Weighted clusters for the SU(3) Heisenberg model on a modulated hyperoctagon lattice, J = (1, 0.4)

SU(3) spins, each with three colours, sit on an infinite hyperoctagon lattice with a periodic pattern of couplings. Its 3D cell has four sites (A, B1 to B3), and B2(0,0,1) is B2 shifted by (0,0,1) cells. Each cell's six bonds form two symmetry classes:
class 1, J₁ = 1: A–B1, A–B2, A–B3 (making three-arm stars)
class 2, J₂ = 0.4: B1–B2(0,0,1), B1–B3(0,−1,0), B2–B3(−1,−1,−1) (making chains)
H = Σ J Pᵢⱼ counts each bond once. Pᵢⱼ swaps two sites' colours. Bound the ground-state energy per site, e.

Bounds are rounded outwards (lower ones down, upper ones up), and a tiny safety margin can shift even round values. Gaps and percentages come from the printed numbers.

Let p₁, p₂ be the means of ⟨P⟩ over each class. Then e = 0.75 p₁ + 0.3 p₂. The contents of Young diagrams with at most three rows show 3p₁ ≥ −2 on a three-arm star (A, B1, B2, B3) and p₁ + 2p₂ ≥ −2 on a three-arm star (B1, A, B2(0,0,1), B3(0,−1,0)). Multiplying by 0.2 and 0.15 and summing gives e ≥ −0.7000.

Any state bounds e from above. These repeat a unit along the given cell vectors, perhaps with commuting or disjoint gates on top, so that interval arithmetic can evaluate them on the infinite lattice.
optimized unit | repeated by | e ≤
eight unentangled spins | (1,1,1) (1,0,−1) (0,1,0) | 10⁻⁶
one 8-site cluster | (1,1,1) (1,0,−1) (0,1,0) | −0.4637
one 8-site cluster joined by two 3-site gates | (1,1,1) (1,0,−1) (0,1,0) | −0.4859

For Anderson's cluster bound, spread one cell's total couplings, 3 for p₁ and 1.2 for p₂, over the matching terms in a cluster, to make an operator W. Averaged over its symmetry copies, ⟨W⟩ = 4e in the ground state, so e ≥ λ/4 for its lowest eigenvalue λ. The weights can be tuned, and other terms added with weights that cancel over equivalent places, since neither changes that average. These are five of 38 clusters tried with tuned weights, each the best trade-off of bound and simplicity in its size range, except IV, picked as a weaker contrast:
I, A with its three neighbours and two further sites: A, B1, B2, B3, B2(0,0,1), B3(0,−1,0)
II, A with its three neighbours and four further sites: A, B1, B2, B3, B1(0,1,0), B1(0,0,−1), B2(1,1,1), B3(−1,−1,−1)
III, B1 with two of its three neighbours and six further sites: B1, B2(0,0,1), B3(0,−1,0), A(0,−1,0), A(0,0,1), B2(0,−1,0), B3(0,0,1), B1(0,−1,0), B1(0,0,1)
IV, B1 with two of its three neighbours and six further sites: B1, B2(0,0,1), B3(0,−1,0), A(0,−1,0), A(0,0,1), B2(0,−1,0), B3(0,0,1), B1(0,1,1), B1(0,−1,−1)
V, A with its three neighbours and six further sites: A, B1, B2, B3, B1(0,1,0), B1(0,0,−1), B2(0,0,1), B3(0,−1,0), B2(1,1,1), B3(−1,−1,−1)

The table has certified lower bounds on e, with the number of free weights in brackets. The gap is from a row's best bound to the best trial state's energy, relative to 0.8359, that state's depth below the infinite-temperature energy 0.35.
cluster | sites | bonds by class | equal weights | tuned weights | added pair terms | added three-site terms | gap | seconds
I | 6 | 3+2 | −0.7679 | −0.6682 (1) | −0.6392 (2) | −0.6388 (3) | 18% | 0.2
II | 8 | 3+4 | −0.6366 | −0.6163 (2) | −0.6153 (6) | −0.6078 (14) | 15% | 0.8
III | 9 | 6+2 | −0.7707 | −0.6928 (2) | −0.6759 (4) | −0.6759 (6) | 23% | 0.8
IV | 9 | 4+4 | −0.8013 | −0.7968 (2) | −0.7957 (4) | −0.7954 (8) | 37% | 0.9
V | 10 | 3+6 | −0.6054 | none free | none free | not run | 14% | 0.3
The 8 sites of II beat the 9 of IV by 0.1876.

Number the sites of V from 1 to 10. Equal weights put 1 for p₁ on 1–2, 1–3, 1–4; 0.2 for p₂ on 2–7, 2–8, 3–6, 3–10, 4–5, 4–9. For the Young diagrams [4,3,3], [4,4,2], [5,3,2], [5,4,1], [6,3,1], W's lowest levels are −2.4216, −2.3713, −2.3397, −2.2597, −2.2330, and no other sector goes below the least of them. Interval Cholesky factorization proves W ≥ −2.4216, so e ≥ −0.6054.

So −0.6054 ≤ e ≤ −0.4859, which is 0.4859 to 0.6054 below the unentangled state's 0. Diagonalizing 8 sites with periods (1,1,0) (1,0,1) (0,1,1) gives an uncertified −0.5082.
uncertified mean | optimum of cluster V | best trial state | difference × coefficient in e
p₁ | −0.6091 | −0.6085 | 0.0005
p₂ | −0.4953 | −0.0985 | 0.1190
The last column adds up to 0.1195, which is cluster V's gap.

Retuning cluster II, without added terms, at other values of J₂ gives these bounds, beside its uncertified means:
J₂ | e ≥ | p₁ | p₂
−0.2 | −0.6093 | −0.66 | 0.77
0 | −0.5001 | −0.67 | 0.26
0.2 | −0.5482 | −0.65 | −0.39
0.6 | −0.7016 | −0.57 | −0.61
0.8 | −0.7985 | −0.53 | −0.67
1.2 | −1.0119 | −0.46 | −0.74
Used as a trial state at another J₂, the original ground state has energy e + (0.75 p₂)(J₂ − 0.4), which can't be below that row's bound. Since e ≤ −0.4859, J₂ = 1.2 gives p₂ ≥ (−1.0119 + 0.4859)/0.6 ≥ −0.877 and J₂ = 0 gives p₂ ≤ (−0.5001 + 0.4859)/(−0.3) ≤ 0.048.